The mixture A₄B₂ in a one-dimensional trap, with Gaussian forces

Four bosons A of mass 1 and two bosons B of mass 1 move in ℝ, each with p²/2m + ½mx² (ħ = ω = 1). A pair at distance r has V = 0 for AA, V = 2 exp(−r²) for AB and V = 2 exp(−r²) for BB. E is the ground-state energy.

Bounds, including those on the pairs' levels, are rounded outwards (lower ones down, upper ones up). The gap and percentages come from the printed numbers.

The total mass is 4 + 2 = 6. Post's identity makes H − 1/2 a sum of pair terms ½wp² + ½kr² + V, with k = mm′/6 and w = (m + m′)²/(6mm′). Bazley's projection certifies their levels.
pair | number | k | w | √(wk) | first order | level ≥
AA | 6 | 1/6 | 2/3 | 0.3333 | 0.1667 + 0 | 0.1666
AB | 8 | 1/6 | 2/3 | 0.3333 | 0.1667 + 1.1547 | 0.7205
BB | 1 | 1/6 | 2/3 | 0.3333 | 0.1667 + 1.1547 | 0.7205
So E ≥ 0.5 + 6 × 0.1666 + 8 × 0.7205 + 0.7205 = 7.9841.

The internal kinetic energy of A₄ and B₂ can be reshared, since any normalized mix of pᵢ − P/N, pⱼ − P′/N′ and two species' relative momentum is conjugate to r, with P and P′ their total momenta. A share s from N bosons of total mass M gives like pairs w = 4s/M, and n unlike pairs √w = Σ√(s(N − 1)²/Mn) + √((M + M′)²/6MM′n). A gives 0.4 (was 2/3) to AA and 0.6 (was 1/3) to AB; B gives 0.64 (was 2/3) to AB and 0.36 (was 1/3) to BB (0.11 s to optimize).
pair | w, rounded down | √(wk) | first order | level ≥
AA | 0.4 × 1 ≥ 0.40000 | 0.258199 | 0.1291 + 0 | 0.1290
AB | [√(0.6 × 9/32) + √(0.64 × 1/16) + √(3/32)]² ≥ 0.84084 | 0.3744 | 0.1872 + 1.1101 | 0.7570
BB | 0.36 × 2 ≥ 0.72000 | 0.3464 | 0.1732 + 1.1399 | 0.7325
Now E ≥ 0.5 + 6 × 0.1290 + 8 × 0.7570 + 0.7325 = 8.0625.

From above take exp(−½Σar²), with a = 0.19 for AA, 0.028 for AB and 0.068 for BB. A pair has ⟨r²⟩ = (1/2)R and ⟨exp(−r²)⟩ = (1 + R)^(−1/2), where R is its resistance in a network of conductances a. Modes within A have stiffness 4 × 0.19 + 2 × 0.028 = 0.816 and within B have stiffness 4 × 0.028 + 2 × 0.068 = 0.248. Energies are rounded up.
pair | R | (1/4)a(1/m + 1/m′) | (1/4)kR | ⟨V⟩ | all such pairs
AA | 2/0.816 ≈ 2.451 | 0.0950 | 0.1022 | 0 | 1.1832
AB | (3/4)/0.816 + (1/2)/0.248 + 1/0.2240 ≈ 7.400 | 0.0140 | 0.3084 | 0.6901 | 8.1000
BB | 2/0.248 ≈ 8.065 | 0.0340 | 0.3361 | 0.6643 | 1.0344
With the centre of mass, E ≤ 10.8176.

So 8.0625 ≤ E ≤ 10.8176. The gap 2.7551 is 45% of the trial state's Σ|⟨V⟩| = 6.19, and resharing closed 3% of Post's. Gaussians of the unrounded widths overshoot the reshared levels by totals of 0.0840 for AA, 2.1593 for AB and 0.2902 for BB, leaving 0.2216 for the trial state's extra kinetic energy and rounding.

Changing only AB gives:
V for AB | A's share to AB | Post | reshared | upper
−2 exp(−r²) | 0.85 | −8.059 | −7.515 | −6.444
exp(−r²) | 0.35 | 6.818 | 6.837 | 7.804
4 exp(−r²) | 0.72 | 8.867 | 9.064 | 15.684